Error bounds on the double occupancy of C3 in p-xylylene

p-Xylylene, C₈H₈, is the planar ring C(CH₂)–CH–CH–C(CH₂)–CH–CH, numbered 1 to 6 in that order, with C7 on C1 and C8 on C4. The ring atoms lie on a circle in the yz plane, with z pointing from its centre to C1 and numbers increasing from +z towards +y, and outside bonds are radial (120° angles within substituents). Its bonds, and their symmetric copies, are C1–C2 = 1.46, C2–C3 = 1.36, C1–C7 = 1.36 and C–H = 1.09 Å. Ĥ is the Coulomb Hamiltonian of 8 π electrons (48 more are frozen) in 8 orbitals: π₁² π₂² π₃² π₄² of Hartree–Fock (RHF) in cc-pVDZ, and the 4 virtual π combinations closest to the STO-3G space. Its rounded integrals define a finite-basis problem, not the continuum one. Energies are in mEh, with totals counted from E(RHF) = −307.572 Eh. The Fock levels are π₁ −508 (17% each on C1 and C4), π₂ −406 (25% each on C1 and C4), π₃ −363, π₄ −267 (27% each on C7 and C8), π₅ 145 (25% each on C7 and C8), π₆ 267, π₇ 329 (27% each on C1 and C4) and π₈ 476 (18% each on C1 and C4). Percentages are uncertified weights of orbitals on atoms and, below, of vectors in excitations i → a of the RHF determinant (only the largest are listed).

ψ is the lowest of 480 ¹Ag states (in D₂h), and A is the double occupancy of C3, n↑n↓ in its atomic π orbital, averaged over its D₂h images. Operators are projected on these states. Atomic orbitals are the valence STO-3G functions, projected on the active orbitals and Löwdin-orthogonalized. Enclose ⟨A⟩ in ψ from the means E, a and standard deviations σ, Δ of Ĥ, A in trial states φ: configuration interaction truncated by excitation rank. A sharp floor under the second level may be used. Bounds are rounded outwards. Widths are taken from the printed bounds; other table entries, intermediate steps and diagnostics use unrounded values.

As an exception, ratios quoted in the text come from the printed numbers. Bounds on sin θ are rounded up, and the worst-case cos θ down.

On the ¹Ag states, verified factorizations give A₋ = 0 ≤ A ≤ A₊ = 1. The determinant's Δ² = 0.177² is 15% π₁ π₃ → π₆ π₈, 12% π₃² → π₆² and 10% π₁ π₃ → π₅ π₆, and its σ² = 270² is 9.8% π₂ π₄ → π₅ π₇, 8.4% π₃² → π₆² and 7.1% π₁ π₃ → π₅ π₆. The second ¹Ag level (30% π₄² → π₅²), rounded down, is β = 153. A verified Cholesky factorization of Ĥ − β plus a rank-one term proves that only ψ lies below it (this step needs the whole matrix, and is not timed below).

Write ψ = φ cos θ + χ sin θ, with χ ⊥ φ. Any admixture of levels above β adds to the spread of φ's energy, so (Temple, Eckart) tan θ ≤ σ/(β − E), which for CISD is 108.6/(153 + 92.7): at worst, sin θ = 0.4043 and cos θ = 0.9146. If B ⪰ 0 has mean b in φ, Cauchy–Schwarz gives ⟨B⟩ ≥ ⟨ψ|B|φ⟩²/b ≥ (b cos θ − Δ sin θ)²/b for a positive bracket (Weinhold). Here a = 0.183 and Δ = 0.1675. For B = A the bracket is 0.183×0.9146 − 0.1675×0.4043 = 0.100, so ⟨A⟩ ≥ 0.100²/0.183 ≈ 0.05. For B = 1 − A the bracket is 0.817×0.9146 − 0.1675×0.4043 = 0.680, so ⟨A⟩ ≤ 1 − 0.680²/0.817 ≈ 0.44.

The same steps for each trial state, with the milliseconds taken to find it, give:
φ | dimension | ms | E | σ | a | Δ | sin θ ≤ | lower | upper
RHF | 1 | <0.1 | 0.0 | 270 | 0.249 | 0.177 | 0.870 | A₋ | 0.94
CISD | 49 | 0.3 | −92.7 | 109 | 0.183 | 0.167 | 0.405 | 0.05 | 0.44
CISDT | 153 | 1 | −93.5 | 106 | 0.183 | 0.167 | 0.394 | 0.05 | 0.43
CISDTQ | 327 | 5 | −101.5 | 25.5 | 0.171 | 0.167 | 0.0999 | 0.137 | 0.213
CISDTQ5 | 431 | 10 | −101.6 | 23.4 | 0.171 | 0.167 | 0.0915 | 0.140 | 0.209
CISDTQ56 | 475 | 14 | −101.8 | 2.97 | 0.1703 | 0.168 | 0.0117 | 0.1664 | 0.1744

The RHF value, 0.24942, is first excluded by CISDTQ, and CISDTQ56 proves that correlation in this space lowers ⟨A⟩ by 0.0750 to 0.0831. The width at CISDTQ56 is 10% of 0.0791, the distance from RHF's 0.2494 to the uncertified true 0.1703.

Diagonalization (uncertified) gives E₀ = −101.81 and ⟨A⟩ = 0.17033, and locates the slack. For some of the trial states, the table compares the bound on sin θ that an exact E₀ would allow with the true value, and then shows what the error χ is made of and how much it changes ⟨A⟩:
φ | E − E₀ | Eckart's √((E − E₀)/(β − E₀)) | true sin θ | χ | unsigned cosine of χ and (A − a)φ | linear term, sin 2θ ⟨χ, Aφ⟩ | ⟨A⟩ − a
CISD | 9.1 | 0.19 | 0.093 | 74% quadruples | 0.39 | −0.012 | −0.013
CISDT | 8.3 | 0.19 | 0.087 | 85% quadruples | 0.41 | −0.012 | −0.012
CISDTQ | 0.31 | 0.036 | 0.013 | 68% 6-fold excitations | 0.16 | −0.00069 | −0.00070
CISDTQ5 | 0.25 | 0.032 | 0.011 | 94% 6-fold excitations | 0.16 | −0.00057 | −0.00058
CISDTQ56 | 0.0029 | 0.0034 | 0.0010 | 62% 8-fold excitations | 0.028 | −9.2×10⁻⁶ | −9.2×10⁻⁶

At CISDT, the bound on sin θ is 4.5 times the truth: it allows for an error only 255 above E₀, while the root-mean-square excitation is 1220.

With CISDTQ56's sin θ ≤ 0.0117, the same quantity at some other places (* averaged over equivalent places) is bounded too:
place | range | RHF | a | Δ | lower | upper
C1* | [0, 1] | 0.232 | 0.165 | 0.262 | 0.159 | 0.172
C7* | [0, 1] | 0.27 | 0.172 | 0.262 | 0.165 | 0.179